Bottom of the lowest band, from local energies, in a tetragonal lattice with space group P4/nmm

A particle in the infinite continuum has H = −∇² + V, where

V = C₁ + 0.8 C₂
C₁ = cos z
C₂ = sin x sin z + sin y sin z

The coordinates are the phases bᵢ·r of the cell's reciprocal basis, so ∇² = ∂x² + ∂y² + 1.5∂z², with energies in units of ħ²b₁²/2m. Reciprocal vectors G = (h, j, l) have integer entries, and |G|² = h² + j² + 1.5l². Bound the least energy E₀, which is measured from V's mean.

Bounds are rounded outwards (lower ones down, upper ones up). Percentages come from the printed numbers.

Term by term V ≥ −(1×1 + 0.8×2) = −2.6, and subdividing the cell proves V ≥ v = −1.89. To improve on E₀ ≥ −1.89, write H = (∇ + ∇S)†·(∇ + ∇S) + ε, with S real and periodic. Here ε = V + ∇²S − |∇S|² is the local energy of exp(−S). The first term is nonnegative and annihilates exp(−S), so min ε ≤ E₀ ≤ max ε (Barta).

Build S from C₁ and C₂. Each symmetrized wave C below has −∇²C = tC, so its coefficient in ∇Cᵢ·∇Cⱼ is that in CᵢCⱼ times (tᵢ + tⱼ − t)/2.

wave | t | size at most
C₁ | 1.5 | 1
C₂ | 2.5 | 2
C₃ = sin x sin y | 2 | 1
C₄ = cos 2x + cos 2y | 4 | 2
C₅ = cos 2z | 6 | 1
C₆ = sin x sin 2z + sin y sin 2z | 7 | 2
C₇ = sin x sin y cos 2z | 8 | 1
C₈ = cos 2x cos 2z + cos 2y cos 2z | 10 | 2

C₁² = 1/2 + (1/2) C₅, so |∇C₁|² = 3/4 − (3/4) C₅
C₁C₂ = (1/2) C₆, so ∇C₁·∇C₂ = −(3/4) C₆
C₂² = 1/2 + C₃ − (1/4) C₄ − (1/2) C₅ − C₇ + (1/4) C₈, so |∇C₂|² = 5/4 + (3/2) C₃ − (1/8) C₄ + (1/4) C₅ + (3/2) C₇ − (5/8) C₈

For S = s₁C₁ + s₂C₂, ε has mean −0.75 s₁² − 1.25 s₂², and its terms include C₁ times 1 − 1.5 s₁ and C₂ times 0.8 − 2.5 s₂.

The coefficients 2/3 and 0.32 would make ∇²S cancel V. Tuned for a term-by-term estimate, S = 0.19 C₁ + 0.32 C₂ gives
ε = −0.155075 + 0.715 C₁ − 0.1536 C₃ + 0.0128 C₄ + 0.001475 C₅ + 0.0912 C₆ − 0.1536 C₇ + 0.064 C₈.
The waves add up to at most 1.3597 in size, so E₀ ≥ −1.515.

Tuned for the true minimum, S = 0.4 C₁ + 0.23 C₂ gives
ε = −0.186125 + 0.4 C₁ + 0.225 C₂ − 0.07935 C₃ + 0.0066125 C₄ + 0.106775 C₅ + 0.138 C₆ − 0.07935 C₇ + 0.0330625 C₈.
At (π/2, π/2, π), ε ≈ −0.717, and subdivision proves −0.726 ≤ ε ≤ 0.61 everywhere.

Since min ε is concave in S, it can be maximized numerically, and then proved by subdivision. The listed waves join S in order of their terms' sizes in the last ε above. The shortfall is measured from the upper end of −0.39327 ≤ E₀ ≤ −0.39326, which Ritz's method and a Schur complement give in 786 fully symmetric functions (the ground state is positive, so it has that symmetry).

waves in S | rounded coefficients of C₁, C₂ | E₀ ≥ | relative shortfall | time
C₁ and C₂ | 0.39, 0.23 | −0.720 | 83% | 55 ms
+ C₅, C₆ | 0.51, 0.27 | −0.587 | 49% | 0.2 s
+ C₃, C₄, C₇, C₈ | 0.52, 0.29 | −0.452 | 15% | 4.6 s
+ 8 more from the previous row's ε | 0.56, 0.30 | −0.411 | 4.5% | 0.9 s
+ 16 more from the previous row's ε | 0.59, 0.31 | −0.3963 | 0.77% | 1.1 s

Add one wave to C₁ and C₂ and optimize again. C₃ with a rounded coefficient of −0.083 gives E₀ ≥ −0.571 (removing 46% of the shortfall), C₄ with 0.014 gives −0.627 (28%) and C₆ with 0.017 gives −0.589 (40%). C₅, C₇ and C₈ each remove little or nothing.

Second-order perturbation theory gives −1²×(1/2)/1.5 − 0.8²×(1/2)/2.5 ≈ −0.4613, which is provably too low, by about 17% of |E₀|.